Stark shift of singlet FPbBr at 1 kV/cm

Treat singlet FPbBr as a rigid rotor with principal axes a, b and c, ignoring nuclear spin. Its calculated dipole (B3LYP/def2-TZVPPD) is 2.62 D along the a axis and 3.9 D along the b axis. With no angular momentum about the field, a state is a function of the field's direction n = (x, y, z) in the frame (a, b, c). In GHz, with its rounded rotational constants, a coupling of 0.5034 per D·kV/cm and L = −i n×∇ on the unit sphere,

H = 7.26 L_x² + 1.2 L_y² + 1.03 L_z² − 1.32x − 1.96y.

Bound its lowest eigenvalue E, and how well 1 kV/cm orients the dipole. All claims are about this model, not about experiment.

Bounds, including derived ones and any figure marked "at least", are rounded outwards (lower ones down, upper ones up), and the field term's minimum is rounded down. Gaps and percentages come from the printed bounds.

The field term alone gives E ≥ −2.36305. To use the kinetic energy, take Barta's bound E ≥ min Hψ/ψ with ψ = exp(k·n). The linear part of this local energy is (2.23k_x − 1.32)x + (8.29k_y − 1.96)y, when k_z = 0, and the rest is −7.26(n×k)_x² − 1.2(n×k)_y² − 1.03(n×k)_z². Cancelling the linear part, with k ≈ (0.592, 0.236, 0), proves E ≥ −0.827. The better choice k = (0.4, 0.2, 0) has

Hψ/ψ ≈ −0.428x − 0.302y − 0.0412x² + 0.1648xy − 0.1648y² − 0.4824z².

Add 0.483(x² + y² + z² − 1), which is zero, and complete the squares:

0.4418(x + 0.1865y − 0.4844)² + 0.3028(y − 0.3668)² + 0.0006z² − 0.6274.

Done in exact fractions, this gives E ≥ −0.628.

From above, k = (0.53, 0.23, 0) has |⟨n⟩| = coth 2|k| − 1/(2|k|) = 0.354731, with |k| = 0.577754, and energy (0.354731/0.577754)(1.115·0.53² + 4.145·0.23² − 1.32·0.53 − 1.96·0.23). Hence E ≤ −0.3793.

For a convergent ladder, keep the spherical harmonics up to J, and within the rest replace the field term by its minimum, about −2.36305. That lowers H and leaves only shell J + 1 coupled; higher shells lie above 1.03(J + 2)(J + 3) − 2.36305. At J = 0 the coupled levels solve E = −1.32²/[3(−0.133 − E)] − 1.96²/[3(5.927 − E)], the rest of shell 1 lies at 6.097, and the bound is the least of all these.

J | lower | Ritz (upper) | gap/|E| | time
0 | −0.93 | 0 | 243% | 7 ms
1 | −0.386 | −0.371 | 3.9% | 5 ms
2 | −0.382016 | −0.381947 | 0.018% | 6 ms
3 | −0.38200766 | −0.38200753 | 3.4×10⁻⁵% | 7 ms
4 | −0.38200765 | −0.38200764 | 2.6×10⁻⁶% | 6 ms

So the exponentials miss E by 64% from below and 0.71% from above, and the ladder passes them at J = 1 and J = 2. Second-order perturbation theory, −(1.32²/2.23 + 1.96²/8.29)/3 = −0.4149, is too low by at least 0.032. Harmonic libration about the field, with quanta 2.206 and 5.037, gives half their sum less 2.36305, or 1.2585, too high by at least 1.6. Taken alone, the dipole along a gives [−0.24158, −0.24157] and the dipole along b gives [−0.15282, −0.15281]; their sum is too low by at least 0.012.

E is concave in the field, and its slope against the relative field is −√(1.32² + 1.96²)⟨cos⟩, for the angle between dipole and field. At 0.99 and 1.01 kV/cm it is at least −0.374938 and −0.389131, against at most −0.382007 midway. So (−0.374938 + 0.382007)/0.01 ≤ √(1.32² + 1.96²)⟨cos⟩ ≤ (−0.382007 + 0.389131)/0.01, and for singlet FPbBr ⟨cos⟩ lies in [0.2991, 0.3015]. The last Ritz state has ⟨n⟩ = (0.326, 0.142, 0), uncertified, for a dipole along (0.559, 0.829, 0). The next eigenvalue of this H, 2.23 above E without a field, lies in [2.276864, 2.276865] by the last row's matrices, which is 2.65887 to 2.65888 above it.

Gaps and ratios use the printed bounds unless stated. Intermediate decimals and uncertified values are each rounded from full precision, but the libration estimate uses the printed ones. The comparisons with E use the table's best bounds, which are tighter than the worked exponentials'.